Lower bounds from spin-reflection positivity for a cube in the attractive Hubbard model

The eight sites have one orbital each, and the 12 bonds are 1–2–3–4, 5–6–7–8, 1–4, 1–5, 2–6, 3–7, 4–8 and 5–8. The Hamiltonian is H = −t Σ hᵢⱼ + U Σ nᵢ↑nᵢ↓, where hᵢⱼ = Σσ (c†ᵢσ cⱼσ + h.c.) hops along a bond. Here t = 1 and U = −6, so energies are in units of t.

E(N) is the lowest energy of this finite lattice model with N electrons. We certify E(8) and its even neighbours.

Bounds are rounded outwards (lower ones down, upper ones up), unless marked ≈. Differences and percentages come from the printed numbers.

Every multiplet of 8 electrons has a state with four of each spin. Its amplitudes form a 70×70 matrix W, indexed by the up and down occupations a and b. H acts as L(W) = TW + WT + D∘W, where T is the one-body operator for four spinless fermions, ∘ multiplies entries and D(a, b) = −6a·b. So D is minus a Gram matrix.

Replacing a Hermitian W by |W| can't raise that term and changes no other, so some lowest state has W₀ ⪰ 0 (Lieb). If W ≻ 0 and L(W) ⪰ eW, then E(8) tr(W₀W) = tr(W₀L(W)) ≥ e tr(W₀W). This matrix form of Barta's bound needs only 70×70 factorizations for 4,900 amplitudes. The one-electron levels are ±3 and ±1 (three times). W = 1 has L(W) = 2T − 24, so the lowest four give e ≈ 2×(−6.000) − 24 = −36.000. The best determinant found gives −27.64063 and a converged Lanczos vector −28.39370. Errors below are measured from the latter, as shares of the correlation energy between the two, 0.75307.

The matrix exp(−βT) is a number-projected BCS state, and multiplying its entries by exp(−gD), a Gutzwiller factor, keeps it positive. With tr W² = 1 and δ = 10⁻⁷ added to the diagonal, the largest e and the Rayleigh quotient bracket E(8) (a dash is below −100):

β | g = 0 | g = 0.05 | g = 0.1 | g = 0.2 | g = 0.3
0.15 | [−31.8, −27.0] | [−32.7, −26.4] | [−33.4, −25.9] | [−34.5, −25.1] | [−35.2, −24.6]
0.3 | [−32.0, −27.96] | [−30.4, −27.70] | [−31.5, −27.1] | [−33.1, −26.0] | [−34.3, −25.2]
0.4 | [−46, −27.91] | [−29.6, −28.04] | [−30.5, −27.68] | [−32.4, −26.5] | [−33.8, −25.5]
0.7 | [–, −26.8] | [−42, −27.95] | [−29.5, −28.24] | [−30.8, −27.40] | [−32.6, −26.1]
1.5 | [–, −24.6] | [−64, −26.5] | [−40, −27.63] | [−33.5, −27.90] | [−33.1, −26.8]
3 | [–, −24.0] | [−85, −25.9] | [−57, −27.1] | [−55, −27.80] | [−52, −26.9]

The best lower bound here, at β = 0.7 and g = 0.1, errs by 147%, and the best upper bound, at the same point, by 20%. Lanczos vectors grown from W = 1 needn't be positive, so δ is tuned for their lower bounds.

steps | least eigenvalue of W | δ | E(8) ≥ | error | E(8) ≤ | error
4 | −0.005 | 0.1 | −30.18 | 237% | −28.044 | 46%
8 | 0.004 | 0.03 | −29.31 | 122% | −28.347 | 6.2%
12 | 0.01 | 0.01 | −28.68 | 38% | −28.3925 | 0.16%
16 | 0.01 | 0.001 | −28.433 | 5.2% | −28.39367 | 0.0040%

After 37 Lanczos steps, W's eigenvalues begin 0.641, 0.449, 0.187, 0.187 and 0.187. With δ = 10⁻⁷ it proves −28.39371 ≤ E(8) ≤ −28.39370, in 0.02 s. Other sectors go the same way.

N | size of W | free electrons | E(N) ≥ | E(N) ≤ | E(N) − E(N − 2)
2 | 8 | −6.000 | −8.1077 | −8.1076 | –
4 | 28 | −8.000 | −15.2761 | −15.2760 | [−7.1685, −7.1683]
6 | 56 | −10.000 | −21.9929 | −21.9928 | [−6.7169, −6.7167]
8 | 70 | −12.000 | −28.3938 | −28.3937 | [−6.4010, −6.4008]
10 | 56 | −10.000 | −33.9929 | −33.9928 | [−5.5992, −5.5990]
12 | 28 | −8.000 | −39.2761 | −39.2760 | [−5.2833, −5.2831]

So at N = 8 the next pair costs 0.8016 to 0.8020 more than the last, against 4.000 for free electrons.